Classical Heisenberg spins on the checkerboard lattice, with J₁, J₂, J₃, J₄ and J₅

The infinite checkerboard lattice consists of the integer points (x, y) with x + y odd, with metric R² = x² + y². Only symmetries that also keep the grid of points with x and y both even count. Each site has a classical unit vector S in three dimensions, and H = Σ J Sᵢ·Sⱼ, counting each pair once, with couplings labelled by symmetry class.

class | R² | example | pairs per site
1 | 2 | (1,0) to (0,1) | 2
2 | 4 | (−1,0) to (1,0) | 1
3 | 8 | (−1,0) to (1,2) | 2
4 | 10 | (3,0) to (0,1) | 4
5 | 16 | (−3,0) to (1,0) | 1

Bound the ground-state energy per site, E₀, for (J₁, J₂, J₃, J₄, J₅) = (12, 2, 1, −1, 1), (10, 7, 2, −7, −10), (4, −1, −2, −1, 1) and (−8, −3, 2, −3, 3).

Decimal bounds are rounded outwards (lower ones down, upper ones up). Gaps come from the printed bounds.

The Luttinger–Tisza method relaxes |S| = 1 on every site to ⟨|S|²⟩ = 1 on average. The energy is then a quadratic form in Fourier modes, so E₀ ≥ min λ(k), where λ is the lowest eigenvalue of Λ = ½ Σ J e^(ik·r), summed over the separations r from one sublattice to another. Here k·r = ux + vy, and the sublattices are those of (0,1) and (1,0). The nonzero upper entries are
Λ₁₁ = J₂ cos 2v + 2J₃ cos 2u cos 2v + J₅ cos 4v
Λ₁₂ = 2J₁ cos u cos v + 2J₄(cos 3u cos v + cos u cos 3v)
Λ₂₂ = J₂ cos 2u + 2J₃ cos 2u cos 2v + J₅ cos 4u

Symmetric points of the zone, with some exact eigenvalues, are:
k₁ = (0°, 0°): J₂ + 2J₃ + J₅ − 2J₁ − 4J₄, 2J₁ + J₂ + 2J₃ + 4J₄ + J₅
k₂ = (90°, 0°): J₅ − J₂ − 2J₃, J₂ − 2J₃ + J₅
k₃ = (90°, 90°): 2J₃ + J₅ − J₂ (×2)

For (12, 2, 1, −1, 1), in terms of each class's mean C = ⟨Sᵢ·Sⱼ⟩, the energy per site is E = 24C₁ + 2C₂ + 2C₃ − 4C₄ + C₅ ≥ −33. A squared sum of the spins a, b, c, … of a cluster is never negative, and averaging it over the cluster's symmetry images constrains these means. Brackets give the classes of its pairs. Elaborate squares can do better than simple ones, but are listed only where they match the best bound from λ.
On the straight row a (−1,0), b (1,0), c (3,0) [ab, bc in class 2; ac in 5], L₁ = ⟨|a − b + c|²⟩ = 3 − 4C₂ + 2C₅ ≥ 0.
On the rectangle a (0,−1), b (−1,0), c (2,1), d (1,2) [ab, cd in 1; ac, bd in 3; ad, bc in 4], ⟨|a + b − c − d|²⟩ = 4 + 4C₁ − 4C₃ − 4C₄, so L₂ = 1 + C₁ − C₃ − C₄ ≥ 0.
On the square a (0,−1), b (−1,0), c (1,0), d (0,1) [ab, ac, bd, cd in 1; ad, bc in 2], ⟨|a + b + c + d|²⟩ = 4 + 8C₁ + 4C₂, so L₃ = 1 + 2C₁ + C₂ ≥ 0.
On the centred square a (0,−1), b (2,−1), c (1,0), d (0,1), e (2,1) [ac, bc, cd, ce in 1; ad, be in 2; ab, de in a further class 2′, with R² = 4; ae, bd in 3], ⟨|a + b + 3c + d + e|²⟩ = 13 + 24C₁ + 4C₂ + 4C₃ + 4C₂′ ≥ 0. On a (1,−2), b (−1,0), c (1,0), d (3,0), e (0,1), f (2,1) [be, ce, cf, df in 1; bc, cd in 2; ac, ef in 2′; ab, ad in 3; ae, af, bf, de in 4; bd in 5], ⟨|3c + e + f − a − b − d|²⟩ = 14 + 8C₁ − 12C₂ + 4C₃ − 8C₄ + 2C₅ − 4C₂′, so 7 + 4C₁ − 6C₂ + 2C₃ − 4C₄ + C₅ − 2C₂′ ≥ 0. Adding these two with weights 1 and 2 cancels C₂′ and leaves L₄ = 27 + 32C₁ − 8C₂ + 8C₃ − 8C₄ + 2C₅ ≥ 0. So E + 17 = (1/8)L₁ + L₂ + (11/2)L₃ + (3/8)L₄ ≥ 0.
In floating point, λ = −15, −3, 1 at the symmetric points. The least found is −17, at k = (30°, 30°).
Coplanar spins at azimuth k·r + φ on the site at r (one φ for each sublattice), with k = (30°, 30°), φ = (0°, 180°), all at polar angle 90° (as whenever none is given), have C = (−3/4, 1/2, 1/4, 0, −1/2) and E = −17. So E₀ = −17. Relative to the size of the upper bound, the gaps were 94% (bonds) and 0 (squares). The lower bound used only ⟨|S|²⟩ = 1, so it holds for every mode. The uniform mode has eigenvalue 25, so at magnetization M, E ≥ −17 + 42M², and a field h ≥ 84, which adds −hM, saturates the spins.

For (10, 7, 2, −7, −10), E = 20C₁ + 7C₂ + 4C₃ − 28C₄ − 10C₅ ≥ −69.
On a (0,−1), b (−1,0), c (1,0), d (3,0), e (0,1) [ab, ac, be, ce in 1; ae, bc, cd in 2; ad, de in 4; bd in 5], L₅ = ⟨|a + b + c − d + e|²⟩ = 5 + 8C₁ + 2C₂ − 4C₄ − 2C₅ ≥ 0.
On a (0,−1), b (−3,0), c (1,0), d (0,1) [ac, cd in 1; ad in 2; ab, bd in 4; bc in 5], ⟨|a − b + c + d|²⟩ = 4 + 4C₁ + 2C₂ − 4C₄ − 2C₅, so L₆ = 2 + 2C₁ + C₂ − 2C₄ − C₅ ≥ 0.
On a (1,−2), b (0,−1), c (1,0), d (3,0), e (0,1), f (2,1) [ab, bc, ce, cf, df in 1; be, cd in 2; ac, ef in 2′; ad, bf in 3; ae, af, bd, de in 4], ⟨|b + c + e + f − a − d|²⟩ = 6 + 2C₁ + 4C₃ − 8C₄, so L₇ = 3 + C₁ + 2C₃ − 4C₄ ≥ 0.
On the sites of L₆, L₈ = ⟨|a − 2b + c + d|²⟩ = 7 + 4C₁ + 2C₂ − 8C₄ − 4C₅ ≥ 0. So E + 51/2 = L₅ + 2L₆ + 2L₇ + (3/2)L₈ ≥ 0.
Here λ = −7, −21, −13 at the symmetric points. The least found is −22.6535, at k = (73.9°, 0°). A grid of N steps along each reciprocal period misses at most B(2π/N)²/8, where B sums bounds on Λ's second derivatives in those phases. With B = 182, the grids N = 8, 64, 8192 (refined only where needed, in interval arithmetic) have the least λ = −22.0649, −22.6455, −22.6535, and so prove E₀ ≥ −36.1, −22.87, −22.6536. The eigenvector there would need |S|² = (0.71, 1.29) on the sublattices.
Coplanar spins with k = (71°, 0°), φ = (0°, 180°) have C = (−0.325568, 0.105995, −0.788011, 0.256551, 0.620961) and E ≤ −22.3144. Noncoplanar spins, optimized in the 20-site cell with periods (4,0), (0,10) (directions not listed), have C = (−0.27587, −0.10751, −0.82840, 0.22319, 0.65451) and E ≤ −22.3779. So −22.6536 ≤ E₀ ≤ −22.3779. The gaps were 208% (bonds), 14% (squares) and 1.2% (Luttinger–Tisza).

For (4, −1, −2, −1, 1), E = 8C₁ − C₂ − 4C₃ − 4C₄ + C₅ ≥ −18.
On the sites of L₁, L₉ = ⟨|2a − 3b + 2c|²⟩ = 17 − 24C₂ + 8C₅ ≥ 0. So E + 65/8 = 4L₂ + 2L₃ + (1/8)L₉ ≥ 0.
Here λ = −8, 4, −2 at the symmetric points. The least found is −65/8, at k = (20.7°, 20.7°).
Coplanar spins with k = (20.7°, 20.7°), φ = (0°, 180°) have C = (−0.8750555, 0.7501111, 0.5626666, −0.4377222, 0.1253332) and E ≤ −8.1249. So −65/8 ≤ E₀ ≤ −8.1249. The gaps were 122% (bonds) and 0.0012% (squares, at the level of rounding).

For (−8, −3, 2, −3, 3), E = −16C₁ − 3C₂ + 4C₃ − 12C₄ + 3C₅ ≥ −38.
On (−1,0), (1,0), (0,1) [ac, bc in 1; ab in 2], ⟨|2c − a − b|²⟩ = 6 − 8C₁ + 2C₂, so L₁₀ = 3 − 4C₁ + C₂ ≥ 0.
On (−3,0), (1,0), (0,1) [bc in 1; ac in 4; ab in 5], ⟨|2c − a − b|²⟩ = 6 − 4C₁ − 4C₄ + 2C₅, so L₁₁ = 3 − 2C₁ − 2C₄ + C₅ ≥ 0.
On the sites of L₁, ⟨|a − 2b + c|²⟩ = 6 − 8C₂ + 2C₅, so L₁₂ = 3 − 4C₂ + C₅ ≥ 0.
On (−2,−1), (1,0), (0,1) [bc in 1; ac in 3; ab in 4], ⟨|a − 2b + c|²⟩ = 6 − 4C₁ + 2C₃ − 4C₄, so L₁₃ = 3 − 2C₁ + C₃ − 2C₄ ≥ 0. So E + 24 = L₁₀ + 2L₁₁ + L₁₂ + 4L₁₃ ≥ 0.
Here λ = −24, −4, 10 at the symmetric points. The least found is −24, at k₁.
Collinear spins with k = (0°, 0°), φ = (0°, 0°) have C = (1, 1, 1, 1, 1) and E = −24. So E₀ = −24. The gaps were 58% (bonds) and 0 (squares).